Order of two Bloch levels at M in a hexagonal lattice with space group P6₃

A particle in the infinite continuum has H = −∇² + V, with

V = 0.2 C₁ + 0.3 C₂ + 0.2 C₃
C₁ = [sin x − sin y − sin(x − y)] sin z
C₂ = sin 2z
C₃ = [sin(2x − y) − sin(x − 2y) − sin(x + y)] cos z

The coordinates are the phases bᵢ·r of the cell's reciprocal basis, so ∇² = ∂x² + ∂x∂y + ∂y² + 0.5∂z², with energies in units of ħ²b₁²/2m. Reciprocal vectors G = (h, j, l) have integer entries, and |G|² = h² + hj + j² + 0.5l².

At Bloch vector k = (1/2, 0, 0), sector A is odd under (x, y, z) → (−x, −y, z + π). Sector B is even under (−x, −y, z + π). Bound their lowest levels, E_A and E_B, and Δ = E_B − E_A.

Bounds are rounded outwards (lower ones down, upper ones up), and each term in a sum's upper bound is rounded up. Percentages, and bounds on Δ for this V, come from the printed numbers.

Term by term V ≥ −(0.2×3 + 0.3×1 + 0.2×3) = −1.5, and subdividing the cell proves V ≥ v = −0.732.

Sector A has symmetrized waves of kinetic energy 0.25, 0.75, 0.75, …, of which 13 are needed.

function | kinetic energy t | mean square
f₁ = sin(x/2) | 0.25 | 1/2
f₂ = cos(x/2) sin z | 0.75 | 1/4
f₃ = cos(x/2 − y) sin z | 1.25 | 1/4
f₄ = cos(3x/2 − y) cos z | 2.25 | 1/4
f₅ = cos(3x/2 − y) sin z | 2.25 | 1/4
f₆ = cos(x/2 + y) cos z | 2.25 | 1/4
f₇ = cos(x/2 + y) sin z | 2.25 | 1/4
f₈ = sin(x/2) sin 2z | 2.25 | 1/4
f₉ = cos(3x/2) sin z | 2.75 | 1/4
f₁₀ = cos(3x/2 − 2y) cos z | 3.75 | 1/4
f₁₁ = cos(x/2 − 2y) cos z | 3.75 | 1/4
f₁₂ = cos(5x/2 − y) cos z | 5.25 | 1/4
f₁₃ = cos(3x/2 + y) cos z | 5.25 | 1/4

C₁f₁ = (1/2) f₂ − f₃ + (1/2) f₅ + (1/2) f₇ − (1/2) f₉
C₂f₁ = f₈
C₃f₁ = (1/2) f₄ − (1/2) f₆ + (1/2) f₁₀ − (1/2) f₁₁ − (1/2) f₁₂ + (1/2) f₁₃
Vf₁ = 0.1 f₂ − 0.2 f₃ + 0.1 f₄ + 0.1 f₅ − 0.1 f₆ + 0.1 f₇ + 0.3 f₈ − 0.1 f₉ + 0.1 f₁₀ − 0.1 f₁₁ − 0.1 f₁₂ + 0.1 f₁₃

So f₁ has energy θ = 0.25, and squared couplings (after normalization) w₂ = 0.1²/2 = 0.005, w₃ = 0.2²/2 = 0.02, w₄ = 0.1²/2 = 0.005, w₅ = 0.1²/2 = 0.005, w₆ = 0.1²/2 = 0.005, w₇ = 0.1²/2 = 0.005, w₈ = 0.3²/2 = 0.045, w₉ = 0.1²/2 = 0.005, w₁₀ = 0.1²/2 = 0.005, w₁₁ = 0.1²/2 = 0.005, w₁₂ = 0.1²/2 = 0.005 and w₁₃ = 0.1²/2 = 0.005. W = V − v is nonnegative with mean 0.732 in f₁, so Cauchy–Schwarz gives W ≥ |Wf₁⟩⟨Wf₁|/⟨f₁, Wf₁⟩ (Aronszajn). This rank-one term lifts the lowest level of −∇² + v from −0.482 to at least E, for any E between that and the next level, 0.018, at which Σ w/(t + v − E) ≤ 0.732²/(E + 0.482) − 0.732. At E = 0 the left side is 0.005/0.018 + 0.02/0.518 + 0.065/1.518 + 0.005/2.018 + 0.01/3.018 + 0.01/4.518 ≤ 0.278 + 0.039 + 0.043 + 0.003 + 0.004 + 0.003 = 0.370 and the right is at least 0.379, so E_A ≥ 0. V averages 0 in f₈, so f₁ + u f₈ has energy (0.25 + 0.3 u + 1.125 u²)/(1 + 0.5 u²), and u = −0.15 gives E_A ≤ 0.23.

Sector B starts at t = 0.25, 0.75, 0.75, …, of which twelve are needed.

function | t | mean square
g₁ = cos(x/2) | 0.25 | 1/2
g₂ = sin(x/2) sin z | 0.75 | 1/4
g₃ = sin(3x/2 − y) sin z | 2.25 | 1/4
g₄ = sin(3x/2 − y) cos z | 2.25 | 1/4
g₅ = sin(x/2 + y) sin z | 2.25 | 1/4
g₆ = sin(x/2 + y) cos z | 2.25 | 1/4
g₇ = cos(x/2) sin 2z | 2.25 | 1/4
g₈ = sin(3x/2) sin z | 2.75 | 1/4
g₉ = sin(3x/2 − 2y) cos z | 3.75 | 1/4
g₁₀ = sin(x/2 − 2y) cos z | 3.75 | 1/4
g₁₁ = sin(5x/2 − y) cos z | 5.25 | 1/4
g₁₂ = sin(3x/2 + y) cos z | 5.25 | 1/4

C₁g₁ = (1/2) g₂ − (1/2) g₃ − (1/2) g₅ + (1/2) g₈
C₂g₁ = g₇
C₃g₁ = (1/2) g₄ − (1/2) g₆ − (1/2) g₉ − (1/2) g₁₀ + (1/2) g₁₁ − (1/2) g₁₂
Vg₁ = 0.1 g₂ − 0.1 g₃ + 0.1 g₄ − 0.1 g₅ − 0.1 g₆ + 0.3 g₇ + 0.1 g₈ − 0.1 g₉ − 0.1 g₁₀ + 0.1 g₁₁ − 0.1 g₁₂

Here θ = 0.25, and w₂ = 0.1²/2 = 0.005, w₃ = 0.1²/2 = 0.005, w₄ = 0.1²/2 = 0.005, w₅ = 0.1²/2 = 0.005, w₆ = 0.1²/2 = 0.005, w₇ = 0.3²/2 = 0.045, w₈ = 0.1²/2 = 0.005, w₉ = 0.1²/2 = 0.005, w₁₀ = 0.1²/2 = 0.005, w₁₁ = 0.1²/2 = 0.005 and w₁₂ = 0.1²/2 = 0.005. Now W has mean 0.732, and E = 0 lies between −0.482 and 0.018. The sum is 0.005/0.018 + 0.065/1.518 + 0.005/2.018 + 0.01/3.018 + 0.01/4.518 ≤ 0.278 + 0.043 + 0.003 + 0.004 + 0.003 = 0.331, against 0.732²/0.482 − 0.732 ≥ 0.379, so E_B ≥ 0. V averages 0 in g₇, so g₁ + u g₇ has energy (0.25 + 0.3 u + 1.125 u²)/(1 + 0.5 u²), and u = −0.15 gives E_B ≤ 0.23.

So far −0.23 ≤ Δ ≤ 0.23, which leaves the order open. Now let P project on a sector's n functions of least kinetic energy, listed above or not. Ritz's upper bound ignores the rest. Schur's lower bound keeps the couplings to them, but lowers V to −0.732 among them. Aronszajn's lowers W = V + 0.732 ≥ 0 to WP(PWP)⁻¹PW, and also bounds the second level, which Temple's inequality needs.

sector | n | Ritz (upper) | Schur | Aronszajn | Temple | (upper − best lower)/splitting | time
A | 1 | 0.25 | −0.02 | 0.00 | no bound | 1380% | 5 ms
A | 4 | 0.240 | 0.133 | 0.145 | −0.179 | 524% | 5 ms
A | 15 | 0.1880 | 0.1788 | 0.1790 | 0.1170 | 50% | 7 ms
A | 35 | 0.1829 | 0.1802 | 0.1802 | 0.1527 | 15% | 13 ms
A | 77 | 0.180642 | 0.180573 | 0.180574 | 0.179270 | 0.38% | 33 ms
A | 170 | 0.18057941 | 0.18057877 | 0.18057878 | 0.18055725 | 0.0035% | 0.1 s
A | 228 | 0.18057890 | 0.18057880 | 0.18057880 | 0.18057508 | 0.00055% | 0.2 s
B | 1 | 0.25 | −0.01 | 0.00 | no bound | 1380% | 4 ms
B | 4 | 0.239 | 0.180 | 0.184 | −0.145 | 304% | 5 ms
B | 15 | 0.2061 | 0.1968 | 0.1970 | 0.1170 | 50% | 7 ms
B | 35 | 0.2009 | 0.1983 | 0.1984 | 0.1656 | 14% | 13 ms
B | 77 | 0.198753 | 0.198691 | 0.198692 | 0.197216 | 0.34% | 31 ms
B | 170 | 0.19869740 | 0.19869677 | 0.19869677 | 0.19867005 | 0.0035% | 0.1 s
B | 228 | 0.19869690 | 0.19869680 | 0.19869680 | 0.19869224 | 0.00055% | 0.2 s

Hence 0.01811790 ≤ Δ ≤ 0.01811810, and A is lower. Among all the levels at this k (uncertified), E_A is band 1 and E_B is band 2.

First-order perturbation theory gives Δ = 0, missing the splitting. Second order gives 0.25 − 0.005/0.5 − 0.02/1 − 0.065/2 − 0.005/2.5 − 0.01/3.5 − 0.01/5 ≈ 0.180643 for A, which is provably too high, by about 0.35% of |Δ|. For B it gives 0.25 − 0.005/0.5 − 0.065/2 − 0.005/2.5 − 0.01/3.5 − 0.01/5 ≈ 0.200643, which is provably too high, by about 11% of |Δ|.

By Hellmann–Feynman, ⟨C⟩ is a level's slope in that term's amplitude. Every term has mean 0 in f₁ and g₁. The means in the converged states are uncertified, and the last column is proved.

term | mean in state A | in state B | Δ without the term
C₁ | −0.37 | −0.21 | [−0.000001, 0.000001]
C₂ | −0.16 | −0.16 | [0.0179, 0.0180]
C₃ | −0.09 | −0.10 | [0.0184, 0.0185]